The hyperfine ground state of a copper complex with 14 nuclei

A spin 1/2, S₁, has H = Σ A S₁·I (model values, MHz) with 1 × ⁶³Cu (I = 3/2, A = 60), 8 × ³⁵Cl (I = 3/2, A = 30), 2 × ³⁵Cl (I = 3/2, A = 6), 2 × ³⁵Cl (I = 3/2, A = 4) and 1 × ¹⁴N (I = 1, A = −2). Bound the lowest energy E₀.

Bounds are rounded outwards (lower ones down, upper ones up), term by term in the sums for δ. Errors come from the printed bounds.

E₀ is at least the sum of the minima of H's parts, and for spins a ≤ b a dot product lies between −a(b+1) and ab. Nucleus by nucleus, E₀ ≥ −60×(1/2)×(3/2 + 1) − 8×30×(1/2)×(3/2 + 1) − 2×6×(1/2)×(3/2 + 1) − 2×4×(1/2)×(3/2 + 1) − 2×(1/2)×1 = −401.

Call the groups' total spins S₂ to S₆. A star of bonds has no sign problem, so by Perron–Frobenius the ground state has each at its largest size, K = 3/2 for S₂, 8×3/2 = 12 for S₃, 2×3/2 = 3 for S₄, 2×3/2 = 3 for S₅ and 1 for S₆. Lieb–Mattis gives its total spin, S = |3/2 + 12 + 3 + 3 − 1 − 1/2| = 18. The collinear state gives E₀ ≤ −(1/2)×(60×3/2 + 30×12 + 6×3 + 4×3 + 2×1) = −241, and group by group E₀ ≥ −60×(1/2)×(3/2 + 1) − 30×(1/2)×(12 + 1) − 6×(1/2)×(3 + 1) − 4×(1/2)×(3 + 1) − 2×(1/2)×1 = −291.

Slice the couplings into nested layers, each with one coupling to a sum of spins S(…):
  30 S₁·S₂ ≥ −30×(1/2)×(3/2 + 1) = −37.5
  24 S₁·S(2,3) ≥ −24×(1/2)×(27/2 + 1) = −174
  2 S₁·S(2,3,4) ≥ −2×(1/2)×(33/2 + 1) = −17.5
  4 S₁·S(2,3,4,5) ≥ −4×(1/2)×(39/2 + 1) = −41
  −2 S₁·S₆ ≥ −2×(1/2)×1 = −1
So E₀ ≥ −271.

The negative couplings give at least −1, and the positive ones can be treated better. For spin 1/2 and A > 0 the ground state has every group up and the central spin down, mixed with single flip-flops. Its energy is −ΣAK/2 − δ, where the secular equation reads δ = Σ A²K/(2ΣAK + 2δ − A). Here 2ΣAK = 960 and A²K = 60²×3/2 = 5400, 30²×12 = 10800, 6²×3 = 108, 4²×3 = 48. The right side falls with δ, so upper and lower bounds alternate, starting from half the largest A:
  δ ≤ 30 gives δ ≥ 5400/960 + 10800/990 + 108/1014 + 48/1016 ≥ 5.62 + 10.9 + 0.1 + 0.04 = 16.66
  δ ≥ 16.66 gives δ ≤ 5400/933.32 + 10800/963.32 + 108/987.32 + 48/989.32 ≤ 5.79 + 11.22 + 0.11 + 0.05 = 17.17
  δ ≤ 17.17 gives δ ≥ 5400/934.34 + 10800/964.34 + 108/988.34 + 48/990.34 ≥ 5.779 + 11.199 + 0.109 + 0.048 = 17.135
  δ ≥ 17.135 gives δ ≤ 5400/934.27 + 10800/964.27 + 108/988.27 + 48/990.27 ≤ 5.78 + 11.201 + 0.11 + 0.049 = 17.14
So E₀ ≥ −1 − (960/4 + 17.14) = −258.14.

From above, couple spins of sizes a and b to c (a ⊗ b → c), step by step. In a coupled state Sᵢ acts as gᵢS(X) (projection theorem), with g = 1 at first. Joining X to Y adds the energy G times the product S(X)·S(Y), where G = Σ A gᵢgⱼ over the bonds between them:
  Align S(2,3) to 27/2: g = 1/9 for spin 3/2 and 8/9 for spin 12.
  Align S(4,5) to 6: g = 1/2.
  S₁ with S(2,3), 1/2 ⊗ 27/2 → 13: product (182 − 0.75 − 195.75)/2 = −7.25, G = 60×(1/9) + 30×(8/9) = 100/3, energy −725/3; g scales by (0.75 − 7.25)/182 = −1/28 and 29/28.
  S(1,2,3) with S(4,5), 13 ⊗ 6 → 19: product (380 − 182 − 42)/2 = 78, G = 6×(−1/28)×(1/2) + 4×(−1/28)×(1/2) = −5/28, energy −195/14; g scales by (182 + 78)/380 = 13/19 and 6/19.
  S(1…5) with S₆, 19 ⊗ 1 → 18: product (342 − 380 − 2)/2 = −20, G = −2×(−13/532) = 13/266, energy −130/133.
So E₀ ≤ −725/3 − 195/14 − 130/133 < −256.57, with S = 18.

Diagonalizing 49 states certifies −258.121 ≤ E₀ ≤ −258.120 MHz. Measured from the upper end, and relative to the 17.12 that it gains below the collinear state, the errors are 835% for nuclei, 192% for groups, 75% for layers, 0.12% for δ and 9.1% for the coupled state. At total Sᶻ = 18, ⟨Sᶻ⟩ ≈ −0.464 for S₁, 1.483 for S₂, 11.939 for S₃, 2.994 for S₄, 2.995 for S₅ and −0.947 for S₆.